Bounds on the spread of a 3π hole in cyanogen iodide

Cyanogen iodide, ICN, is linear, in the order I–C–N along z. It has I–C = 2.01 Å and C–N = 1.16 Å. Ĥ is the Coulomb Hamiltonian of 10 electrons (28 more are frozen) in 8 orbitals: 9σ² 3π⁴ 4π⁴ of Hartree–Fock (RHF) in def2-TZVP (whose core potential replaces a further 28 electrons, not counted in the labels), and the span of their 3 most occupied MP2 natural virtuals. Its rounded integrals define a finite-basis problem, not the continuum one. Energies are in eV, with totals counted from E(RHF) = −388.981 Eh. The Fock levels are 9σ −15.32, 3π −14.17, 4π −11.25, 5π 8.05 and 10σ 19.13. Percentages are uncertified weights of vectors in excitations i → a of the RHF determinant (only the largest are listed).

ψ is the lowest of 326 ¹A₁ states (in C₂v). An electron is suddenly removed from 3π. Bound the probability F(t) that the ion is left less than t above ψ, from k Lanczos steps on the normalized hole state. Their diagonal and off-diagonal elements a_k and b_k are fixed by its first 2k energy moments (ψ comes from an untimed, verified diagonalization). Bounds are rounded outwards. Widths are taken from the printed bounds; other table entries, intermediate steps and diagnostics use unrounded values.

The 3π spin orbital has occupation 0.9785, and its hole spreads over 602 ²B₂ states with mean a₁ = 14.861, against Koopmans' 14.17. The variance, b₁² = 3.593², is 29% 9σ 3π → 10σ, 19% 3π 4π → 5π and 18% 4π² → 5π. By Cantelli, F(11) ≤ 3.593²/(3.593² + 3.861²) ≈ 0.465 and F(23) ≥ 8.139²/(3.593² + 8.139²) ≈ 0.836.

With a₂ = 38.271 and b₂ = 13.386, the orthonormal polynomials at t = 17 are p₁ = 2.139/3.593 = 0.5953 and p₂ = (−21.271×0.5953 − 3.593)/13.386 = −1.2144. So a line at 17 can hold at most 1/(1 + 0.5953² + 1.2144²) ≈ 0.354. It does so when the Lanczos matrix is extended to 3×3 with the diagonal element 17 − 13.386×0.5953/(−1.2144) ≈ 23.6, which gives the rounded weights 0.6371 at 13.2, 0.3534 at 17 and 0.0095 at 46.5. By the Chebyshev–Markov–Stieltjes inequalities, its weight below t, without and with that line, encloses the true one: F(17) is in [0.636, 0.991]. No gap is needed.

The chain goes on with (a, b) = (46.0, 21.1), (59.3, 21.1), …, and 32 steps take 13 ms. The table bounds F(t), and its last row the most that any cell of a fine partition of the energy axis can hold:
t | k = 1 | k = 2 | k = 4 | k = 8 | k = 16 | k = 32
11 | [0, 0.465] | [0, 0.172] | [0, 0.038] | [0, 0.004] | [0, 0.003] | [0, 0.001]
13 | [0, 0.789] | [0, 0.565] | [0, 0.295] | [0, 0.074] | [0.003, 0.009] | [0.003, 0.004]
14 | [0, 0.946] | [0, 0.922] | [0, 0.912] | [0, 0.909] | [0.003, 0.666] | [0.003, 0.004]
15 | [0.001, 1] | [0.090, 0.989] | [0.397, 0.968] | [0.746, 0.936] | [0.913, 0.924] | [0.921, 0.922]
16 | [0.091, 1] | [0.412, 0.990] | [0.710, 0.972] | [0.858, 0.941] | [0.919, 0.924] | [0.921, 0.922]
17 | [0.261, 1] | [0.636, 0.991] | [0.817, 0.975] | [0.887, 0.946] | [0.920, 0.926] | [0.921, 0.922]
19 | [0.570, 1] | [0.825, 0.992] | [0.889, 0.981] | [0.908, 0.963] | [0.921, 0.936] | [0.921, 0.924]
23 | [0.836, 1] | [0.923, 0.994] | [0.932, 0.992] | [0.944, 0.989] | [0.961, 0.988] | [0.984, 0.987]
any one line | ≤ 1 | ≤ 0.99 | ≤ 0.96 | ≤ 0.93 | ≤ 0.92 | ≤ 0.92

Diagonalization (uncertified) finds the main lines 0.92 at 14.05 (88% 3π hole), 0.013 at 20.73 (53% 3π 4π → 5π), 0.015 at 22.08 (81% 3π 4π → 5π) and 0.022 at 22.28 (57% 3π 4π → 5π). By k = 32, at least 8% of the 3π hole is provably outside its strongest line.

For each hole, the same bounds on F at a window's two ends bound the weight in it:
hole | occupation | a₁ | b₁ | k | heaviest Ritz line | window | weight in it
9σ | 0.993 | 15.58 | 5.05 | 32 | 0.930 at 14.36 | 12 to 16 | [0.930, 0.931]
3π | 0.978 | 14.86 | 3.59 | 32 | 0.918 at 14.05 | 12 to 16 | [0.917, 0.918]
4π | 0.992 | 11.46 | 2.79 | 32 | 0.983 at 11.13 | 9 to 13 | [0.982, 0.983]